Handy–Bessis bounds for the well 0.1x⁶ − x⁵ + 5x⁴ + 10x²

A particle on the whole line has H = ½p² + V, with V = 0.1x⁶ − x⁵ + 5x⁴ + 10x² and ħ = m = 1. Bound the lowest level, E₀.

Bounds, including derived ones, are rounded outwards (lower ones down, upper ones up). Widths come from the printed numbers.

The lowest state has no node, so μₜ = ∫xᵗψ dx are the moments of a positive measure. For a test function h, (H − E)h = R with
  R = −0.5h″ + (0.1x⁶ − x⁵ + 5x⁴ + 10x² − E)h.
At E = E₀, ∫Rψ dx = 0. Taking h = xᵗ gives
  0.1μₜ₊₆ − μₜ₊₅ + 5μₜ₊₄ + 10μₜ₊₂ − Eμₜ − 0.5t(t − 1)μₜ₋₂ = 0
With μ₀ = 1, in terms of E, μ₁, μ₂, μ₃, μ₄ and μ₅,
  μ₆ = 10E − 100μ₂ − 50μ₄ + 10μ₅
  μ₇ = 100E + 10Eμ₁ − 1000μ₂ − 100μ₃ − 500μ₄ + 50μ₅
  μ₈ = 10 + 500E + 100Eμ₁ − 5000μ₂ + 10Eμ₂ − 1000μ₃ − 2600μ₄
  μ₉ = 100 + 30μ₁ + 500Eμ₁ + 100Eμ₂ − 5000μ₃ + 10Eμ₃ − 1000μ₄ − 2600μ₅

Their Hankel matrix must be positive. For instance,
  μ₄μ₆ − μ₅² = 10Eμ₄ − 100μ₂μ₄ − 50μ₄² + 10μ₄μ₅ − μ₅² ≥ 0
Where that fails, some h has R > 0, which the integral above forbids at E₀. At E = 1.3,
  h = x⁴ − 2x² + 1.4
  h″ = 12x² − 4
  R = 0.1x¹⁰ − x⁹ + 4.8x⁸ + 2x⁷ + 0.14x⁶ − 1.4x⁵ − 14.3x⁴ + 10.6x² + 0.18
R is positive, with minimum 0.18 at x = 0. As h > 0 too, the local energy E + R/h exceeds E, and E₀ > 1.3 (Barta).
At E = 3,
  h = x⁶ − 3x⁴ + 3.5x² − 1.3
  h″ = 30x⁴ − 36x² + 7
  R = 0.1x¹² − x¹¹ + 4.7x¹⁰ + 3x⁹ − 4.65x⁸ − 3.5x⁷ − 15.63x⁶ + 1.3x⁵ + 22.5x⁴ − 5.5x² + 0.4
R is positive, with minimum 0.019 at x ≈ −0.385. Here h changes sign at x ≈ ±0.819. Kept only where h < 0, so that hR < 0, the test function is a trial state of energy below E, so E₀ < 3.
The table has the best bounds found as more moments are used, each with an exactly checked h. Diagonalization guides the search for E. The interval's width is relative to the first excitation energy, E₁ − E₀ ≈ 5.07.

moments up to | matrix size | E₀ | width | seconds
x⁶ | 4 | ≥ −0.1 | — | 0.01
x⁸ | 5 | ≥ −0.1 | — | 0.01
x¹⁰ | 6 | ≥ 1.6 | — | 0.02
x¹² | 7 | [1.6, 2.85] | 0.25 | 0.02
x¹⁴ | 8 | [2.30, 2.84] | 0.11 | 0.03
x¹⁶ | 9 | [2.30, 2.419] | 0.023 | 0.04
x²⁰ | 11 | [2.3952, 2.3993] | 8.1×10⁻⁴ | 0.06
x²⁴ | 13 | [2.39756, 2.39835] | 1.6×10⁻⁴ | 0.08
x²⁸ | 15 | [2.397846, 2.397908] | 1.2×10⁻⁵ | 0.1
x³² | 17 | [2.3978670, 2.3978696] | 5.1×10⁻⁷ | 0.2
x⁴⁰ | 21 | [2.39786808, 2.39786811] | 5.9×10⁻⁹ | 0.3

Any positive factor may multiply both the measure and the test function, which changes the recursion. With moments up to x¹⁴, and factors scaled to the diagonalized state's size:

factor | E₀ | width
exp(−x²) | [2.388, 2.404] | 0.0032
exp(−3x²) | [2.3965, 2.3987] | 4.3×10⁻⁴
exp(−6x²) | [−152.4, 2.50] | 31
exp(−2x⁴) | ≤ 2.55 | —
exp(−5x⁴) | ≤ 2.50 | —
exp(−10x⁴) | ≤ 2.70 | —

With the factor exp(−3x²),
  R = −0.5h″ + 6xh′ + (0.1x⁶ − x⁵ + 5x⁴ − 8x² + 3 − E)h
  0.1μₜ₊₆ − μₜ₊₅ + 5μₜ₊₄ − 8μₜ₊₂ + [3(2t + 1) − E]μₜ − 0.5t(t − 1)μₜ₋₂ = 0
At E = 2.35,
  h = x² + 1.6
  h′ = 2x
  h″ = 2
  R = 0.1x⁸ − x⁷ + 5.16x⁶ − 1.6x⁵ − 0.15x² + 0.04
R is positive, with minimum 0.019 at x ≈ 0.424. Also h > 0, so E₀ > 2.35.
At E = 2.47,
  h = x⁴ − 0.3x³ − 2x² − 0.1x − 3.6
  h′ = 4x³ − 0.9x² − 4x − 0.1
  h″ = 12x² − 1.8x − 4
  R = 0.1x¹⁰ − 1.03x⁹ + 5.1x⁸ + 0.49x⁷ − 18.26x⁶ + 5.5x⁵ + 22.53x⁴ − 4.759x³ − 2.26x² + 0.247x + 0.092
R is positive, with minimum 0.017 at x ≈ 0.299. Here h changes sign at x ≈ −1.66 and 1.90, so E₀ < 2.47.

moments up to | E₀ with this factor | width | seconds
x⁶ | ≥ −1.0 | — | 0.01
x⁸ | [2.366, 3.3] | 0.18 | 0.02
x¹⁰ | [2.367, 2.45] | 0.016 | 0.02
x¹² | [2.382, 2.3990] | 0.0034 | 0.02
x¹⁴ | [2.3965, 2.3987] | 4.3×10⁻⁴ | 0.03
x¹⁶ | [2.397825, 2.39825] | 8.4×10⁻⁵ | 0.04
x²⁰ | [2.397856, 2.3978696] | 2.7×10⁻⁶ | 0.06
x²⁴ | [2.39786803, 2.39786847] | 8.7×10⁻⁸ | 0.08

Together, these bounds put E₀ in [2.39786808, 2.39786811].

Perturbation theory about the oscillator 18x², whose lowest state is exp(−3x²), multiplies that state by 1 + h₁ + h₂ + …, with
  h₁ = (160x + 9705x² + 320x³ − 3630x⁴ + 576x⁵ − 48x⁶)/17280
Its partial sums, of the terms as rounded, compare with the best bounds on E₀ as follows.

order | energy term | sum | (sum − nearer bound)/(E₁ − E₀)
0 and 1 | 2809/1152 ≈ 2.438368056 | 2.438368056 | 0.0080
2 | ≈ −0.036182319 | 2.402185737 | 8.5×10⁻⁴
3 | ≈ −0.003819950 | 2.398365787 | 9.8×10⁻⁵
4 | ≈ −0.000438716 | 2.397927071 | 1.2×10⁻⁵
5 | ≈ −0.000051556 | 2.397875515 | 1.5×10⁻⁶
6 | ≈ −0.000006484 | 2.397869031 | 1.8×10⁻⁷

Let E* be the lowest level for V = 0.1x⁶ − x⁵ + 5x⁴ + 5x². With test functions exp(−3x²) h,
  R = −0.5h″ + 6xh′ + (0.1x⁶ − x⁵ + 5x⁴ − 13x² + 3 − E)h
  0.1μₜ₊₆ − μₜ₊₅ + 5μₜ₊₄ − 13μₜ₊₂ + [3(2t + 1) − E]μₜ − 0.5t(t − 1)μₜ₋₂ = 0
  μ₆ = −30 + 10E + 130μ₂ − 50μ₄ + 10μ₅
  μ₇ = −300 + 100E − 90μ₁ + 10Eμ₁ + 1300μ₂ + 130μ₃ − 500μ₄ + 50μ₅
  μ₈ = −1490 + 500E − 900μ₁ + 100Eμ₁ + 6350μ₂ + 10Eμ₂ + 1300μ₃ − 2370μ₄
At E = 1.82,
  h = x⁴ + 0.1x³ + 3x² + 0.03x + 2.56
  h′ = 4x³ + 0.3x² + 6x + 0.03
  h″ = 12x² + 0.6x + 6
  R = 0.1x¹⁰ − 0.99x⁹ + 5.2x⁸ − 2.497x⁷ + 2.226x⁶ − 3.71x⁵ − 1.02x⁴ + 1.528x³ + 0.26x² − 0.0846x + 0.0208
R is positive, with minimum 0.016 at x ≈ 0.0940. Also h > 0, so E* > 1.82.
At E = 2.1,
  h = x⁴ − 2.6x² − 2.6
  h′ = 4x³ − 5.2x
  h″ = 12x² − 5.2
  R = 0.1x¹⁰ − x⁹ + 4.74x⁸ + 2.6x⁷ − 26.26x⁶ + 2.6x⁵ + 45.7x⁴ − 5.74x² + 0.26
R is positive, with minimum 0.069 at x ≈ −0.261. Here h changes sign at x ≈ ±1.84, so E* < 2.1.
Moments up to x²⁴ put E* in [1.8520416, 1.8520434], and E* − E₀ in [−0.54582651, −0.54582468].